Frustrating spins 3/2 on a 6-site fragment of the face-centred cubic lattice

All 6 sites have spin s = 3/2. H = Σ J Sᵢ·Sⱼ over 8 bonds:
J = 1 on 1–3, 1–4, 2–3, 2–4, 3–5, 4–6
J = x on 3–4, 5–6
As x rises from 0, bound the first point x* at which the ground state's total spin changes.

Bounds are rounded outwards (lower ones down, upper ones up), and the intercepts and slopes of the states' lines are rounded up. Percentages come from the printed bounds.

Write H = A + xB. For x ≤ 0, Lieb–Mattis applies to the sublattices {1,2,5,6} and {3,4}, of spins 4×3/2 = 6 and 2×3/2 = 3, so S = 3. Let E be the lowest energy with S = 3, and F that of the other 9 sectors. Certified diagonalization (<0.1 s) gives, at x = 0:
S | multiplets | energy ≥ | slope ⟨B⟩ ≤
0 | 34 | −12.824 | −1.682
1 | 90 | −14.100 | −1.084
2 | 120 | −15.249 | 0.878
3 | 120 | −16.313 | 4.081
4 | 96 | −13.341 | 4.235
5 | 64 | −9.624 | 4.343
6 | 35 | −5.122 | 4.423
The 3 sectors left out have energy ≥ 0.206.

Split B into solvable pieces:
  S₃·S₄ ≥ −(3/2)×(3/2 + 1) = −3.75
  S₅·S₆ ≥ −(3/2)×(3/2 + 1) = −3.75
So B ≥ −3.75 − 3.75 = −7.5. By Weyl, F ≥ −15.249 − 7.5x while E's state at x = 0 gives E ≤ −16.312 + 4.081x, so x* ≥ 1.063/11.581 ≥ 0.0917.

E and F are concave, so they lie above their chords and below their states' lines ⟨A⟩ + x⟨B⟩. The spin holds while one of E's lines is under F's chords, and has changed once one of F's lines is under E's chords. A coarse scan first finds the spin changed at x = 0.5, so start there.
x = 0.5: E ≥ −14.486 with line −15.906 + 2.842x, and F ≥ −15.016 (S = 2) with line −14.937 − 0.156x.
  −16.312 + 4.081x minus F's chord is −1.063 at 0 and 0.7445 at 0.5, so x* ≥ 0.5×1.063/1.8075 ≥ 0.294.
  −14.937 − 0.156x minus E's chord is 1.376 at 0 and −0.529 at 0.5, so x* ≤ 0.5×1.376/1.905 ≤ 0.362.
x = 0.33: E ≥ −15.037 with line −16.208 + 3.552x, and F ≥ −15.035 (S = 2) with line −15.149 + 0.349x.
  [0, 0.33] is safe: at worst, at 0.33, −15.0358 < −15.0350.
  −16.208 + 3.552x minus F's chord is −0.00084 at 0.33 and 0.584 at 0.5, so x* ≥ 0.33 + 0.17×0.00084/0.58484 ≥ 0.3302.
  −15.149 + 0.349x minus E's chord is 0.00317 at 0.33 and −0.4885 at 0.5, so x* ≤ 0.33 + 0.17×0.00317/0.49167 ≤ 0.3311.

So 0.3302 ≤ x* ≤ 0.3311. The width is 0.27% of the lower end, and Weyl's bound reached 28% of that end. To first order in x, S = 2 would cross at (−15.249 + 16.313)/(4.081 − 0.878) ≈ 0.332. Classical spins start to cant near 0.293. Further diagonalization finds a ground state with S = 2 at x = 0.332 and 0.5; S = 1 at x = 1; S = 2 at x = 1.5, 2 and 3; S = 3 at x = 5 and 10.